The lowest energy per electron in the attractive Hubbard model on a chain with four-rings and three sites per cell

Spin-½ electrons move on an infinite one-dimensional lattice with sites A, B and C in each cell. Each cell's bonds, with the far end's cell offset in brackets, are of three types:
  α: A–B
  β: A–C, B–C(1)
  γ: A–A(1), B–B(1)
Coordination numbers are 4 for A and B, and 2 for C.

  H = −Σ_bonds t T_ij + Σ_sites U d_i,

with T_ij = Σ_σ (c†_iσ c_jσ + h.c.), n_i = n_i↑ + n_i↓ and d_i = n_i↑ n_i↓. Here t = 1 and U = −8. What is the least x = x_c for which H + xN ≥ 0 at every electron number N? Then −x_c is the infimum of the energy per electron.

Bounds are rounded outwards (lower ones down, upper ones up), and Lanczos's values of Δ up. Percentages come from the printed bounds.

A lower bound on x_c. A pair of energy Δ shows that x_c ≥ −Δ/2. At wave number k the one-electron levels solve ε³ + (4 cos k)ε² − (1 − 2 cos 2k)ε − 2 cos k = 0. Apply 2 c†_A↑ c†_A↓ + 2 c†_B↑ c†_B↓ + c†_C↑ c†_C↓, summed over the cells R with phase exp(ikR) at k = 0, to the empty lattice. Lanczos's recursion from this state has the diagonal elements −8, 0, −16/681, ≈−0.12789, ≈−0.53334 and squared couplings 44/3, 227/11, ≈11.383, ≈11.752. Numbers marked ≈ are rounded from exact fractions, which the later steps use. Two vectors give Δ = −4 − √(16 + 44/3) ≤ −9.5377, and further ones −9.8828, −9.9355 and −9.9444.
A larger basis has every configuration, up to translation, that H reaches in a few steps from a pair within one site. With 155 of them, the lowest Δ is about −9.949 at k = 0, −9.878 at π/6, −9.681 at π/3, −9.402 at π/2, −9.109 at 2π/3, −8.873 at 5π/6 and −8.757 at π. At k = 0 the proved bounds are:
steps | configurations | x_c is at least
1 | 13 | 4.7723
2 | 29 | 4.9455
3 | 47 | 4.9712
4 | 65 | 4.9742
6 | 101 | 4.9746
Going on to 209 configurations adds nothing at this precision.
One electron at k = 0 has energy at most −3.5615, so x_c ≥ 3.5615, which is no better.

An upper bound. Spread the terms of one cell of H + xN over equivalent places in a cluster operator h, or in several (I, II, …). The whole is then a positive sum of symmetric copies of these, so if the empty state is lowest in each, it is an exact ground state. The table has the least x for which this was proved, with each type of term's total shared equally and with the shares optimized. In equal sharing, each of several clusters counts once for every symmetric copy that it has per cell. The equivalent sites are A ~ B. Sites are named by position, so B1 is site B of cell 1.
row | sites | bonds | equal weights | optimized | excess over 4.9746 | seconds
(a) | A0 B0; A0 C0; A0 A1 | 1α; 1β; 1γ | 6.473 | 6.012 | 21% | 0.1
(b) | A0 B0 C0; A0 B0 A1 | 1α 1β; 1α 1γ | 7.466 | 5.668 | 14% | 0.2
(c) | A0 B0 C0; A0 A1 C1 | 1α 1β; 1β 1γ | 6.716 | 5.847 | 18% | 0.2
(d) | A0 B0 A1 C1 | 1α 2β 1γ | 5.896 | 5.517 | 11% | 0.1
(e) | A0 B0 A1 B1 C1 | 2α 2β 2γ | 5.419 | 5.378 | 8.1% | 0.1
(f) | A0 A1 B1 C1 A2 | 1α 1β 2γ | 6.471 | 5.296 | 6.5% | 0.1
(g) | B0 A1 B1 C1 A2 C2 | 1α 4β 2γ | 5.611 | 5.350 | 7.5% | 0.3
(h) | A0 B0 A1 B1 C1 A2 | 2α 2β 3γ | 5.589 | 5.192 | 4.4% | 0.5
(i) | A0 B0 A1 B1 C1 A2 C2 | 2α 4β 3γ | 5.418 | 5.176 | 4.0% | 2
(j) | B0 A1 B1 A2 B2 C2 A3 | 2α 2β 4γ | 5.764 | 5.137 | 3.3% | 0.8

Row (a), with sites numbered from 1 as listed, has bonds α 12 in I, β 12 in II and γ 12 in III. At x = 6.02, take
  h on I = −T_12 − 5.459(d_1 + d_2)/2 + 3.79(n_1 + n_2)/2.
  h on II = −2 T_12 + 0.376 d_1 − 8 d_2 + 0.67 n_1 + 6.02 n_2.
  h on III = −2 T_12 − 10.917(d_1 + d_2)/2 + 7.58(n_1 + n_2)/2.
With 1, 2, … electrons the lowest levels are all positive: about 0.90, 0.004, 1.96, 2.12 on I; 0.005, 0.01, 3.72, 5.76 on II; 1.79, 0.008, 3.91, 4.24 on III. So x_c ≤ 6.02. The table's 6.012 has a separate certificate, not shown, with less rounded coefficients.

Row (b) has bonds α 12, β 13 in I and α 12, γ 13 in II. At x = 5.67, take
  h on I = −0.178 T_12 − 2 T_13 − 1.513 d_1 + 0.071 d_2 − 8 d_3 + 1.65 n_1 + 0.035 n_2 + 5.67 n_3.
  h on II = −0.822 T_12 − 2 T_13 − 10.831 d_1 + 0.314 d_2 − 4.041 d_3 + 6.603 n_1 + 0.13 n_2 + 2.922 n_3.
The levels are all positive: about 0.001, 0.002, 0.11, 0.24, 3.99, 5.27 on I; 0.0009, 0.002, 0.28, 0.70, 4.06, 4.75 on II. So x_c ≤ 5.67. The table's 5.668 has a separate certificate.

Row (f) has bonds α 23, β 24, γ 12 25. At x = 5.3, take
  h = −T_23 − 2 T_24 − 2(T_12 + T_25)/2 − 2.327(d_1 + d_5)/2 − 12.51 d_2 − 1.163 d_3 − 8 d_4 + 1.868(n_1 + n_5)/2 + 7.798 n_2 + 0.934 n_3 + 5.3 n_4.
The levels are all positive: about 0.47, 0.005, 0.69, 0.56, 1.32, 1.16, 3.12, 2.92, 7.28, 7.80. So x_c ≤ 5.3. The table's 5.296 has a separate certificate.

Row (h) has bonds α 12 34, β 25 35, γ 13 24 36. At x = 5.2, take
  h = −0.081 T_12 − 0.919 T_34 − 0.567 T_25 − 1.433 T_35 − 1.012 T_13 − 0.073 T_24 − 0.915 T_36 − 1.894 d_1 + 0.149 d_2 − 11.385 d_3 − 1.675 d_4 − 1.195 d_6 − 8 d_5 + 1.317 n_1 + 0.093 n_2 + 6.923 n_3 + 1.161 n_4 + 0.906 n_6 + 5.2 n_5.
The levels are all positive: about 0.003, 0.007, 0.08, 0.25, 0.58, 0.75, 1.13, 1.32, 3.03, 3.36, 6.73, 7.20. So x_c ≤ 5.2. The table's 5.192 has a separate certificate.

Row (j) is best, and equal weights reach only 5.418. Result: 4.9746 ≤ x_c ≤ 5.137. So no larger complex can lie more than 0.1624 per electron below the best of the trial states. The upper bound comes from row (j), by a separate certificate that is not shown.